Eight impenetrable particles of unequal masses

Point particles of masses 6, 1, 6, 3, 1, 3, 6 and 6 keep that order in a hard box of length 1. H = −Σ(1/mᵢ)∂ᵢ², and ψ vanishes at every contact, so this is a billiard in an 8-simplex. Bound its ground energy E, in units of π².

Bounds are rounded outwards (lower ones down, upper ones up). Percentages come from the printed bounds.

Equal masses m are free fermions with E = 204/m, and adding mass lowers E, so 34 ≤ E ≤ 204.

Let s₀, …, s₈ be the gaps. Their product φ is positive, and its local energy Hφ/φ, whose minimum is a lower bound (Barta), is 1/(3s₀s₁) + 2/(s₁s₂) + 1/(3s₂s₃) + 2/(3s₃s₄) + 2/(s₄s₅) + 2/(3s₅s₆) + 1/(3s₆s₇) + 1/(3s₇s₈). Apply AM–GM with the weights (4, 8, 2, 4, 7, 4, 3, 5)/37. The resulting monomial is least at s = (4, 12, 10, 6, 11, 11, 7, 8, 5)/74, so π²E ≥ 8×37³/(4⁴·5⁵·6⁶·7¹⁴·8¹⁶·10¹⁰·11²²·12²²·18³·24⁴·30⁵)^(1/37), or E ≥ 43.21.

Dropping the kinetic energy of every (k + 1)-th particle turns it into a wall that may stand anywhere. A block between walls costs e/length², and by Hölder the blocks together cost at least (Σ∛e)³. Unequal blocks are triangles and tetrahedra, certified by finite elements. Their e and all cube roots are rounded down.

k | frozen particles | blocks' masses and e | cost
1 | 1, 3, 5, 7 | (1) 1; (3) 1/3; (3) 1/3; (6) 1/6 | (1 + 0.693 + 0.693 + 0.550)³ ≥ 25.30
1 | 2, 4, 6, 8 | (6) 1/6; (6) 1/6; (1) 1; (6) 1/6 | (0.550 + 0.550 + 1 + 0.550)³ ≥ 18.60
2 | 1, 4, 7 | (1, 6) 2.475; (1, 3) 3.111; (6) 1/6 | (1.352 + 1.459 + 0.550)³ ≥ 37.96
2 | 2, 5, 8 | (6) 1/6; (6, 3) 1.214; (3, 6) 1.214 | (0.550 + 1.066 + 1.066)³ ≥ 19.29
2 | 3, 6 | (6, 1) 2.475; (3, 1) 3.111; (6, 6) 5/6 | (1.352 + 1.459 + 0.941)³ ≥ 52.81
3 | 1, 5 | (1, 6, 3) 6.416; (3, 6, 6) 3.054 | (1.858 + 1.450)³ ≥ 36.19
3 | 2, 6 | (6) 1/6; (6, 3, 1) 6.090; (6, 6) 5/6 | (0.550 + 1.826 + 0.941)³ ≥ 36.49
3 | 3, 7 | (6, 1) 2.475; (3, 1, 3) 7.028; (6) 1/6 | (1.352 + 1.915 + 0.550)³ ≥ 55.61
3 | 4, 8 | (6, 1, 6) 4.941; (1, 3, 6) 6.090 | (1.703 + 1.826)³ ≥ 43.94

Each particle moves in k of its k + 1 rows, so E ≥ 25.30 + 18.60 ≥ 43.90, E ≥ (37.96 + 19.29 + 52.81)/2 ≥ 55.03 and E ≥ (36.19 + 36.49 + 55.61 + 43.94)/3 ≥ 57.41. From above, try Πsᵃ, with a power a for each gap.

gap | adjacent Σ1/m | a | Σ(1/m)/(2a − 1) | mean s
s₀ | 1/6 | 1 | 1/6 | 3/34.5 = 0.087
s₁ | 1/6 + 1 = 7/6 | 7/4 | 7/15 | 4.5/34.5 = 0.130
s₂ | 1 + 1/6 = 7/6 | 7/4 | 7/15 | 4.5/34.5 = 0.130
s₃ | 1/6 + 1/3 = 1/2 | 5/4 | 1/3 | 3.5/34.5 = 0.101
s₄ | 1/3 + 1 = 4/3 | 7/4 | 8/15 | 4.5/34.5 = 0.130
s₅ | 1 + 1/3 = 4/3 | 7/4 | 8/15 | 4.5/34.5 = 0.130
s₆ | 1/3 + 1/6 = 1/2 | 5/4 | 1/3 | 3.5/34.5 = 0.101
s₇ | 1/6 + 1/6 = 1/3 | 5/4 | 2/9 | 3.5/34.5 = 0.101
s₈ | 1/6 | 1 | 1/6 | 3/34.5 = 0.087

With Σ(2a + 1) = 34.5 and the fourth column's sum, Dirichlet's integral gives π²E ≤ 33.5×32.5×(29/9)/4. A polynomial factor improves on it:

degree | terms | E ≤ | excess over 57.41 | time
0 | 1 | 88.87 | 55% | 8 ms
1 | 9 | 85.88 | 50% | 9 ms
2 | 45 | 79.72 | 39% | 10 ms
3 | 165 | 77.28 | 35% | 50 ms

So 57.41 ≤ E ≤ 77.28, where the lower bound is that of k = 3. The last trial state has the mean gaps (0.074, 0.134, 0.134, 0.104, 0.143, 0.142, 0.103, 0.091, 0.075).